Relaxation rate of a birth–death process with self-repressed production

A count n = 0, 1, 2, … rises by one at rate b(n) = 16n²/(n² + 1) + 6/(n + 6) (cooperative self-activation + self-repressed production) and falls by one at rate d(n) = n (decay). Bound the generator's gap Δ, with no cut-off on n.

Bounds are rounded outwards (lower ones down, upper ones up), and the constant B in Hardy's inequality is rounded up. Percentages come from the printed bounds.

For any observable f, the differences f(n+1) − f(n) decay under a tridiagonal matrix whose row n is −d(n), a(n) = b(n) + d(n+1), −b(n+1). Constants drop out, so its lowest level is Δ. A positive trial vector with successive ratios v(n) gives Chen's Barta-type bound Δ ≥ inf κ(n), κ = a(n) − d(n)/v(n−1) − b(n+1)v(n).
With v = 1, κ = (n⁶ + 15n⁵ + 77n⁴ + 105n³ − 260n² − 1430n − 576)/[(n + 7)(n + 6)(n² + 1)(n² + 2n + 2)], and runs −48/7, −3.69, −31/60, 0.408, 0.729, 0.863, …. Its least value is at n = 0, and gives no bound.

From π(n+1)/π(n) = b(n)/d(n+1), the equilibrium π runs 3.7×10⁻⁶, 3.7×10⁻⁶, 0.000016, 0.000074, 0.00028, 0.00088, 0.0023, 0.0053, 0.011, 0.019, 0.031, 0.046, 0.063, 0.078, 0.091, 0.098, 0.099, 0.095, 0.085, 0.073, 0.059, 0.045, …, with median 16. Hardy's inequality gives Δ ≥ 1/(4B), where B is the largest product of a tail's probability and the resistance Σ1/(πb) between it and the median. From the unrounded π, the largest on each side are 3.72×10⁻⁶ × 305048 for n ≤ 0 and 0.202 × 2.85 for n ≥ 20. So Δ ≥ 1/(4 × 1.14) ≥ 0.219.

To force κ ≥ x, take p(n) = b(n+1)v(n) from the pivots p(n) = a(n) − x − b(n)d(n)/p(n−1). Long values of b, d and a are shown to five digits, but used unrounded:
n | b | d | a | p at x = 0.86, rounded down | at 0.87, up
0 | 1 | 0 | 2 | 1.14 | 1.13
1 | 62/7 | 1 | 76/7 | 2.22 | 2.15
2 | 13.55 | 2 | 16.55 | 3.48 | 3.08
3 | 226/15 | 3 | 286/15 | 5.21 | 3.53
4 | 1331/85 | 4 | 1756/85 | 7.77 | 2.05
5 | 2278/143 | 5 | 3136/143 | 10.8 | −17.7
6 | 1189/74 | 6 | 1707/74 | 13.2 | –
7 | 5246/325 | 7 | 7846/325 | 14.7 | –
8 | 7363/455 | 8 | 25.182 | 15.5 | –
9 | 3322/205 | 9 | 5372/205 | 15.9 | –
10 | 16.217 | 10 | 27.217 | 16.1 | –
11 | 16.222 | 11 | 28.222 | 16.2 | –
12 | 7057/435 | 12 | 29.223 | 16.3 | –
13 | 16.222 | 13 | 30.222 | – | –
As p(12) ≥ b(13), continue with v = 1. Then κ(13 + j) − 0.86 ≥ (7j⁶ + 651j⁵ + 25367j⁴ + 526349j³ + 6089416j² + 36943090j + 90922400)/[50(j + 19)(j + 20)(j² + 28j + 197)(j² + 26j + 170)] ≥ 0, so Δ ≥ 0.86. The pivot −17.7 shows that a finite block has a level at or below 0.87, so Δ ≤ 0.87.

The same two tests, with x optimized:
pivots kept | tail v | Δ ≥ | Δ ≤ | width over the best upper bound | seconds
4 | 1 | none | 0.882 | – | 0.3
9 | 1 | 0.845 | 0.86598 | 2.4% | 0.3
13 | 1 | 0.8639 | 0.86567 | 0.20% | 0.3
18 | 1 | 0.86519 | 0.86555 | 0.042% | 0.2
22 | 1 | 0.865308 | 0.86548 | 0.020% | 0.3
27 | 1 | 0.865329 | 0.865372 | 0.0050% | 0.3
31 | 1 | 0.865330 | 0.865337 | <0.001% | 0.3

So 0.865330 ≤ Δ ≤ 0.865337, a width of under 0.001% of the upper bound. Hardy reaches 25% of that bound. The test function n has ⟨b⟩/Var n ≈ 16.2/16.2, about 1.16 times that bound (uncertified).